Be₂He⁹⁺ as a symmetric line: a two-sided bound from Temple's inequality, with the next level bounded by Sturmians

An electron moves around these fixed nuclei, with positions (x, y, z) in bohr:
  1: charge 2 at (0, 0, 0)
  2: charge 4 at (0, 0, 0.4)
  3: charge 4 at (0, 0, −0.4)
E is the ground-state energy. In atomic units, without the constant repulsion between the nuclei, H = −∇²/2 + V, where V is the sum over the nuclei of −(charge)/(distance from the nucleus). Write Δ for ∇².
A variational calculation with many Gaussians gives E ≈ −20.094 (computed). It guides the search, but the proof does not rely on it. The task is to bound E from both sides, without a basis set. Proved bounds are rounded outwards at each step, and the window comes from the printed bounds.

Let E₁ be the next level among states that are even in x, y and z, as the lowest one is. On these states (H − E)(H − E₁) ≥ 0, as no level lies between. For a trial state with mean ⟨H⟩ < E₁ and variance σ² = ⟨H²⟩ − ⟨H⟩², that gives
  ⟨H⟩ − σ²/(E₁ − ⟨H⟩) ≤ E ≤ ⟨H⟩ (Temple's inequality).
E₁ may be replaced by a proved lower bound that is still above ⟨H⟩, but not by a variational estimate, which is too high. So first bound E₁ from below.

Let T = (k² − ∇²)/2. By the Birman–Schwinger principle, H has as many levels below −k²/2 as −kT⁻¹V has eigenvalues above k. For one nucleus of charge Z, that operator's eigenvalues are Z/n, and its eigenfunctions are the Sturmians of shell n, which are hydrogen-like orbitals that all have the exponent k. Keep the shells n ≤ N on each nucleus, and raise its other eigenvalues to Z/(N + 1). In the inner product ⟨f|T|g⟩, that gives
  −kT⁻¹V ≤ C + F,
where the number C is the sum of Z/(N + 1) over the nuclei, and F is the sum of Z(1/n − 1/(N + 1)) times the projection on each shell that is kept. F has finite rank, so its eigenvalues are those of a small matrix of the Sturmians' overlaps. These are polynomials times exponentials, such as (1 + kR) exp(−kR) for two 1s Sturmians a distance R apart. If C plus F's second largest eigenvalue on these states is at most k, then E₁ ≥ −k²/2. Each step tries one more shell on each group of nuclei, up to N = 3, and keeps the best if it gains enough. Here are the smallest such k, rounded up, as shells are added, where N is listed for the groups of nuclei {1} and {2, 3}:
  N | size of the matrix | C | k | F's two largest eigenvalues | −k²/2, rounded down
  1, 1 | 2 | 5.000 | 5.69 | 2.433, 0.684 | −16.2
  2, 1 | 3 | 4.667 | 5.58 | 2.676, 0.909 | −15.6
  1, 2 | 4 | 3.667 | 4.92 | 3.517, 1.249 | −12.2 (kept)
  2, 2 | 5 | 3.333 | 4.63 | 3.918, 1.290 | −10.8
  1, 3 | 8 | 3.000 | 4.58 | 4.245, 1.573 | −10.5 (kept)
  2, 3 | 9 | 2.667 | 4.23 | 4.719, 1.560 | −9.0 (kept)
One more step, not shown, raises the bound by less than 5% of its distance from the computed E, so it is not kept. At k = 4.23, the condition was verified in interval arithmetic, which proves E₁ ≥ −9.

Terms that are alike share a coefficient, and are written as sums:
  Σ is over all the nuclei
  Σ_A is over nucleus 1
  Σ_B is over nuclei 2 and 3
  Σ_K is over the pairs (1, 2) and (1, 3), 0.40 apart
  Σ_L is over the pair (2, 3), 0.80 apart
Inside a sum, a is the electron's distance from the first nucleus and b from the second. So |∇a| = 1 and Δa = 2/a, and c = ∇a·∇b is the cosine of the angle between the directions to the two nuclei. Also r² = x² + y² + z².

Now take ψ = P, with P a combination of Slater-like functions, so that Hψ = VP − ΔP/2. The variance is the mean square of Hψ/ψ − ⟨H⟩, the deviation of the local energy. The tables of regions show where that is large, but do not steer the search. Each round scans a fixed list of functions, with exponents and constants sized from the variational calculation, skipping any that are nearly combinations of those in use. Of the candidates that do not raise ⟨H⟩ too far, it keeps the one that gives the least σ². The others shown are sampled afterwards, favouring a low σ² or ⟨H⟩ but leaving out near-ties with the one kept. These rounds are only computed, and the last state is then treated rigorously.

Using the computed E, draw an exponent at random near 0.9√(−2E), and round it. Start with equal orbitals on all the nuclei, P = Σ(exp(−5.5a)).
Then ⟨H⟩ ≈ −19.7 and σ² ≈ 57. Temple's correction is about 57/11 ≈ 5.2.

Round 1. The variance comes from these regions:
  region | probability | share of σ² | mean deviation there
  within 0.1 of nucleus 1 | 3% | 73% | 24
  within 0.1 of nucleus 2 or 3 | 5% | 15% | 8
  in between | 85% | 12% | −1.3
  over 0.5 from every nucleus | 7% | under 0.5% | −0.4
Some of the candidates have these Laplacians:
  f = Σ_B(a² exp(−15a)), Δf = Σ_B((6 − 90a + 225a²) exp(−15a)).
  f = Σ_K((a − b)² exp(−2.75a − 2.75b)), Δf = Σ_K((4(a − b)/a − 5.5(a − b)²/a − 4(a − b)/b − 5.5(a − b)²/b + 4(1 − c) + 15.125(1 + c)(a − b)²) exp(−2.75a − 2.75b)).
  f = Σ_K(ab exp(−2.75a − 2.75b)), Δf = Σ_K((2a/b + 2b/a − 5.5a(2 + c) − 5.5b(2 + c) + 2c + 15.125ab(1 + c)) exp(−2.75a − 2.75b)).
  f = Σ_K((b² − a²) exp(−10b)), Δf = Σ_K((20a²/b − 60b − 100a² + 40ac + 100b²) exp(−10b)).
  f = Σ_L(exp(−1.1a − 4.4b) + exp(−4.4a − 1.1b)), Δf = Σ_L((−2.2/a − 8.8/b + 1.21(17 + 8c)) exp(−1.1a − 4.4b) + (−8.8/a − 2.2/b + 1.21(17 + 8c)) exp(−4.4a − 1.1b)).
With the coefficients that minimize σ² for each of the 83 candidates, the results include:
  function | its coefficient | ⟨H⟩ | σ²
  Σ_B(a² exp(−15a)) | 26 | −19.756 | 44.7
  Σ_K((a − b)² exp(−2.75a − 2.75b)) | −4.8 | −20.073 | 1.25
  Σ_K(ab exp(−2.75a − 2.75b)) | 4.9 | −19.285 | 16.9
  Σ_K((b² − a²) exp(−10b)) | 1.1 | −19.820 | 47.9
  Σ_L(exp(−1.1a − 4.4b) + exp(−4.4a − 1.1b)) | 5.7 | −19.968 | 3.98
Keep Σ_K((a − b)² exp(−2.75a − 2.75b)). Rounded, P = Σ(exp(−5.5a)) − 4.8 Σ_K((a − b)² exp(−2.75a − 2.75b)).
Then ⟨H⟩ ≈ −20.07 and σ² ≈ 1.3. Temple's correction is about 1.3/11 ≈ 0.12.

Round 2. The variance comes from these regions:
  region | probability | share of σ² | mean deviation there
  within 0.1 of nucleus 1 | 2% | 5% | −0.8
  within 0.1 of nucleus 2 or 3 | 5% | 12% | 0.5
  in between | 85% | 79% | within ±0.05
  over 0.5 from every nucleus | 8% | 4% | 0.4
Some of the candidates have these Laplacians:
  f = Σ_A(a exp(−5.5a)), Δf = Σ_A((2/a − 22 + 30.25a) exp(−5.5a)).
  f = Σ_K(exp(−2.75a − 2.75b)), Δf = Σ_K((−5.5/a − 5.5/b + 15.125(1 + c)) exp(−2.75a − 2.75b)).
  f = Σ_L(ab exp(−5a − 5b)), Δf = Σ_L((2a/b + 2b/a − 10a(2 + c) − 10b(2 + c) + 2c + 50ab(1 + c)) exp(−5a − 5b)).
  f = Σ_A(exp(−5.5a)), Δf = Σ_A((30.25 − 11/a) exp(−5.5a)).
  f = Σ_K(ab exp(−7.5a − 7.5b)), Δf = Σ_K((2a/b + 2b/a − 15a(2 + c) − 15b(2 + c) + 2c + 112.5ab(1 + c)) exp(−7.5a − 7.5b)).
  f = Σ_K((a + b) exp(−2.75a − 2.75b)), Δf = Σ_K((2/a − 5.5(a + b)/a + 2/b − 5.5(a + b)/b − 11(1 + c) + 15.125(1 + c)(a + b)) exp(−2.75a − 2.75b)).
  f = Σ_L(exp(−2.75a − 2.75b)), Δf = Σ_L((−5.5/a − 5.5/b + 15.125(1 + c)) exp(−2.75a − 2.75b)).
With the coefficients that minimize σ² for each of the 82 candidates, the results include:
  function | its coefficient | ⟨H⟩ | σ²
  Σ_A(a exp(−5.5a)) | 0.69 | −20.078 | 0.640
  Σ_K(exp(−2.75a − 2.75b)) | 0.11 | −20.078 | 1.14
  Σ_L(ab exp(−5a − 5b)) | 13 | −20.084 | 0.816
  Σ_A(exp(−5.5a)) | 0.033 | −20.077 | 1.20
  Σ_K(ab exp(−7.5a − 7.5b)) | 6.7 | −20.072 | 1.11
  Σ_K((a + b) exp(−2.75a − 2.75b)) | 0.18 | −20.072 | 0.816
  Σ_L(exp(−2.75a − 2.75b)) | 2.0 | −20.083 | 0.497
Keep Σ_L(exp(−2.75a − 2.75b)). Rounded, P = Σ(exp(−5.5a)) − 3.8 Σ_K((a − b)² exp(−2.75a − 2.75b)) + 2 Σ_L(exp(−2.75a − 2.75b)).
Then ⟨H⟩ ≈ −20.083 and σ² ≈ 0.50. Temple's correction is about 0.50/11 ≈ 0.045.

Round 3. The variance comes from these regions:
  region | probability | share of σ² | mean deviation there
  within 0.1 of nucleus 1 | 2% | 21% | 0.2
  within 0.1 of nucleus 2 or 3 | 4% | 12% | −1.1
  in between | 85% | 51% | within ±0.05
  over 0.5 from every nucleus | 9% | 16% | 0.9
Some of the candidates have these Laplacians:
  f = Σ_K(b² exp(−5.5a)), Δf = Σ_K((6 − 11b²/a + 30.25b² − 22bc) exp(−5.5a)).
  f = Σ_A(a² exp(−15a)), Δf = Σ_A((6 − 90a + 225a²) exp(−15a)).
  f = exp(−10√(0.3 + r²)), Δf = (100r²/(0.3 + r²) + 10r²/((0.3 + r²)√(0.3 + r²)) − 30/√(0.3 + r²)) exp(−10√(0.3 + r²)).
  f = Σ_L(b² exp(−5.5a) + a² exp(−5.5b)), Δf = Σ_L((6 − 11b²/a + 30.25b² − 22bc) exp(−5.5a) + (6 − 11a²/b + 30.25a² − 22ac) exp(−5.5b)).
  f = Σ_A(exp(−10a)), Δf = Σ_A((100 − 20/a) exp(−10a)).
  f = Σ_L((a² − b²) exp(−15a) + (b² − a²) exp(−15b)), Δf = Σ_L((−90a + 30b²/a + 225a² − 225b² + 60bc) exp(−15a) + (30a²/b − 90b − 225a² + 60ac + 225b²) exp(−15b)).
With the coefficients that minimize σ² for each of the 81 candidates, the results include:
  function | its coefficient | ⟨H⟩ | σ²
  Σ_K(b² exp(−5.5a)) | −0.62 | −20.0913 | 0.152
  Σ_A(a² exp(−15a)) | 3.2 | −20.0832 | 0.460
  exp(−10√(0.3 + r²)) | 5.0 | −20.0838 | 0.484
  Σ_L(b² exp(−5.5a) + a² exp(−5.5b)) | 0.048 | −20.0800 | 0.466
  Σ_A(exp(−10a)) | −0.089 | −20.0835 | 0.272
  Σ_L((a² − b²) exp(−15a) + (b² − a²) exp(−15b)) | no gain (meaning under about 1%)
Keep Σ_K(b² exp(−5.5a)). Rounded, P = Σ(exp(−5.5a)) − 2 Σ_K((a − b)² exp(−2.75a − 2.75b)) + 4.8 Σ_L(exp(−2.75a − 2.75b)) − 0.6 Σ_K(b² exp(−5.5a)).
Then ⟨H⟩ ≈ −20.091 and σ² ≈ 0.16. Temple's correction is about 0.16/11 ≈ 0.015.

Round 4. The variance comes from these regions:
  region | probability | share of σ² | mean deviation there
  within 0.1 of nucleus 1 | 2% | 9% | −0.7
  within 0.1 of nucleus 2 or 3 | 4% | 27% | −0.1
  in between | 86% | 58% | −0.01
  over 0.5 from every nucleus | 8% | 6% | 0.30
Some of the candidates have these Laplacians:
  f = Σ_A(exp(−5.5a)/(1 + a)), Δf = Σ_A((−11/(a(1 + a)) + 30.25/(1 + a) − 2/(a(1 + a)²) + 11/(1 + a)² + 2/(1 + a)³) exp(−5.5a)).
  f = Σ_B(exp(−15a)), Δf = Σ_B((225 − 30/a) exp(−15a)).
  f = Σ_K(ab exp(−5a − 5b)), Δf = Σ_K((2a/b + 2b/a − 10a(2 + c) − 10b(2 + c) + 2c + 50ab(1 + c)) exp(−5a − 5b)).
With the coefficients that minimize σ² for each of the 80 candidates, the results include:
  function | its coefficient | ⟨H⟩ | σ²
  Σ_A(exp(−5.5a)/(1 + a)) | 0.043 | −20.0911 | 0.145
  Σ_B(exp(−15a)) | −0.031 | −20.0931 | 0.0446
  Σ_K(ab exp(−5a − 5b)) | 3.8 | −20.0928 | 0.0775
Keep Σ_B(exp(−15a)). Rounded, P = Σ(exp(−5.5a)) − 1.6 Σ_K((a − b)² exp(−2.75a − 2.75b)) + 4.7 Σ_L(exp(−2.75a − 2.75b)) − 0.82 Σ_K(b² exp(−5.5a)) − 0.031 Σ_B(exp(−15a)).
Then ⟨H⟩ ≈ −20.0931 and σ² ≈ 0.046. Temple's correction is about 0.046/11 ≈ 0.0042.

Round 5. The variance comes from these regions:
  region | probability | share of σ² | mean deviation there
  within 0.1 of nucleus 1 | 2% | 24% | −0.1
  within 0.1 of nucleus 2 or 3 | 4% | 10% | 0.23
  in between | 86% | 52% | within ±0.005
  over 0.5 from every nucleus | 8% | 14% | −0.13
Some of the candidates have these Laplacians:
  f = Σ_L(exp(−5.5a − 2.75b) + exp(−2.75a − 5.5b)), Δf = Σ_L((−11/a − 5.5/b + 7.5625(5 + 4c)) exp(−5.5a − 2.75b) + (−5.5/a − 11/b + 7.5625(5 + 4c)) exp(−2.75a − 5.5b)).
  f = Σ_B(a exp(−10a)), Δf = Σ_B((2/a − 40 + 100a) exp(−10a)).
  f = Σ_L((a − b) exp(−5.5a) + (b − a) exp(−5.5b)), Δf = Σ_L((2/a − 2/b − 22 + 11b/a + 30.25a − 30.25b + 11c) exp(−5.5a) + (−2/a + 2/b − 22 + 11a/b − 30.25a + 30.25b + 11c) exp(−5.5b)).
  f = r² exp(−5.5√(0.3 + r²)), Δf = (6 + 30.25r⁴/(0.3 + r²) + 5.5r⁴/((0.3 + r²)√(0.3 + r²)) − 38.5r²/√(0.3 + r²)) exp(−5.5√(0.3 + r²)).
  f = Σ_A(exp(−15a)), Δf = Σ_A((225 − 30/a) exp(−15a)).
  f = Σ_K((a² − b²) exp(−10a)), Δf = Σ_K((−60a + 20b²/a + 100a² − 100b² + 40bc) exp(−10a)).
With the coefficients that minimize σ² for each of the 79 candidates, the results include:
  function | its coefficient | ⟨H⟩ | σ²
  Σ_L(exp(−5.5a − 2.75b) + exp(−2.75a − 5.5b)) | −0.31 | −20.0932 | 0.0361
  Σ_B(a exp(−10a)) | 0.11 | −20.0933 | 0.0440
  Σ_L((a − b) exp(−5.5a) + (b − a) exp(−5.5b)) | −0.017 | −20.0933 | 0.0435
  r² exp(−5.5√(0.3 + r²)) | 0.73 | −20.0935 | 0.0374
  Σ_A(exp(−15a)) | −0.024 | −20.0934 | 0.0272
  Σ_K((a² − b²) exp(−10a)) | 0.15 | −20.0934 | 0.0297
Keep Σ_A(exp(−15a)). Rounded, P = Σ(exp(−5.5a)) − 1.7 Σ_K((a − b)² exp(−2.75a − 2.75b)) + 4.3 Σ_L(exp(−2.75a − 2.75b)) − 0.68 Σ_K(b² exp(−5.5a)) − 0.03 Σ_B(exp(−15a)) − 0.024 Σ_A(exp(−15a)).
Then ⟨H⟩ ≈ −20.0934 and σ² ≈ 0.028. Temple's correction is about 0.028/11 ≈ 0.0025.
One more round finds a smaller σ², but it is below the search's preset floor on σ², so that state is not kept, and the search stops.

For the last state kept, integration with interval arithmetic on boxes, with separate bounds at the nuclei and far away, gives −20.09340 ≤ ⟨H⟩ ≤ −20.09331 and σ² ≤ 0.0276. Temple's correction is at most 0.0276/11.0 ≤ 0.00251, which proves −20.09591 ≤ E ≤ −20.09331, a window of 0.0026.